Replacing an exponential by a rational function for a Yukawa well on the half-line

(a) A particle on the half-line x > 0, with ψ(0) = 0, has H = −d²/dx² + V with V = −1/x − 36e^(−x)/x (ħ²/2m = 1). E₀ is its lowest energy. Enclose E₀ using only rational arithmetic for the lower bound.
(b) As in (a), with V = −2/x − 36e^(−x)/x.
(c) As in (a), with V = −4/x − 36e^(−x)/x.

Bounds are rounded outwards (lower ones down, upper ones up). Gaps and percentages come from the rounded numbers as printed.

(a) Writing ψ = xf(x) makes f a radial function in 3 dimensions, with ∇²f = f″ + 2f′/x and weight x².

For real W(x), integrating ‖f′ + Wf‖² by parts gives H = A†A + U, with A = d/dx + W and U = V + div W − W², where div W = W′ + 2W/x (it is enough to treat f that vanish near x = 0). As A†A ≥ 0, E₀ ≥ inf U, and a number lies under U if the difference can be written with no negative term. Cutting the series of e^x makes the well deeper, so V may be replaced by a rational function under it.

With V ≥ −1/x − 36/(x + x²) and W = (281x + 296)/(16(x + 1)),
  div W − W² = −(78961x³ + 157360x² + 69392x − 9472)/(256x(x + 1)²)
  (x + 1)²(U + 4945/16) = 159x²/256 + 39x/16 ≥ 0
so E₀ ≥ −4945/16 > −309.063.

With V ≥ −1/x − 36/(x + x² + x³/2) and W = 37(x + 1)/(x² + 2x + 2),
  div W − W² = −37(36x³ + 70x² + 29x − 4)/(x(x² + 2x + 2)²)
  (x² + 2x + 2)²(U + 3701/12) = 3701x⁴/12 + 3698x³/3 + 3394x²/3 − 608x/3 + 26/3 = (x − 1/12)²(3701x²/12 + 768x + 1248) + 37157x³/72 + 15883x²/1728 ≥ 0
so E₀ ≥ −3701/12 > −308.417.

Upper bound. With the true V, f = e^(−ax) has ⟨H⟩ = a² − a − 36a(2a/(2a + 1))², least near a = 18.5. For a = 37/2, E₀ ≤ 1369/4 − 37/2 − 666(37/38)² < −307.658.

So −308.417 ≤ E₀ ≤ −307.658, a gap of 0.22% of the kinetic energy (341). Numerically (uncertified) E₀ ≈ −307.6604. On the same scale the lower bounds −309.063 and −308.417 miss it by 0.41% and 0.22%, and the upper by 0.00070%.

(b) With V ≥ −2/x − 36/(x + x²) and W = (181x + 190)/(10(x + 1)),
  div W − W² = −(32761x³ + 65160x² + 28770x − 3800)/(100x(x + 1)²)
  (x + 1)²(U + 3277/10) = 9x²/100 + 9x/5 ≥ 0
so E₀ ≥ −3277/10 = −327.7.

With V ≥ −2/x − 36/(x + x² + x³/2) and W = 38(x + 1)/(x² + 2x + 2),
  div W − W² = −38(37x³ + 72x² + 30x − 4)/(x(x² + 2x + 2)²)
  (x² + 2x + 2)²(U + 2617/8) = 2617x⁴/8 + 2613x³/2 + 1203x² − 207x + 17/2 = (x − 1/12)²(2617x²/8 + 65329x/48 + 351577/384) + 512(x − 1/16)² + 493x/3456 + 7847/55296 ≥ 0
so E₀ ≥ −2617/8 = −327.125.

Upper bound. With the true V, f = e^(−ax) has ⟨H⟩ = a² − 2a − 36a(2a/(2a + 1))², least near a = 19.0. For a = 19, E₀ ≤ 361 − 38 − 684(38/39)² = −55157/169 < −326.372.

So −327.125 ≤ E₀ ≤ −326.372, a gap of 0.21% of the kinetic energy (360). Numerically (uncertified) E₀ ≈ −326.3744. On the same scale the lower bounds −327.700 and −327.125 miss it by 0.37% and 0.21%, and the upper by 0.00067%.

(c) With V ≥ −4/x − 36/(x + x²) and W = (153x + 160)/(8(x + 1)),
  div W − W² = −(23409x³ + 46512x² + 20648x − 2560)/(64x(x + 1)²)
  (x + 1)²(U + 2933/8) = 55x²/64 + 5x/2 ≥ 0
so E₀ ≥ −2933/8 = −366.625.

With V ≥ −4/x − 36/(x + x² + x³/2) and W = 2(101x + 100)/(5(x² + 2x + 2)),
  div W − W² = −2(19897x³ + 38380x² + 15970x − 2000)/(25x(x² + 2x + 2)²)
  (x² + 2x + 2)²(U + 3661/10) = 3661x⁴/10 + 7302x³/5 + 33026x²/25 − 1228x/5 + 54/5 = (x − 1/12)²(3661x²/10 + 18257x/12 + 7776/5) + 40481x²/2400 + 26219x/8640 ≥ 0
so E₀ ≥ −3661/10 = −366.1.

Upper bound. With the true V, f = e^(−ax) has ⟨H⟩ = a² − 4a − 36a(2a/(2a + 1))², least near a = 20.0. For a = 20, E₀ ≤ 400 − 80 − 720(40/41)² < −365.306.

So −366.100 ≤ E₀ ≤ −365.306, a gap of 0.20% of the kinetic energy (399). Numerically (uncertified) E₀ ≈ −365.3077. On the same scale the lower bounds −366.625 and −366.100 miss it by 0.33% and 0.20%, and the upper by 0.00043%.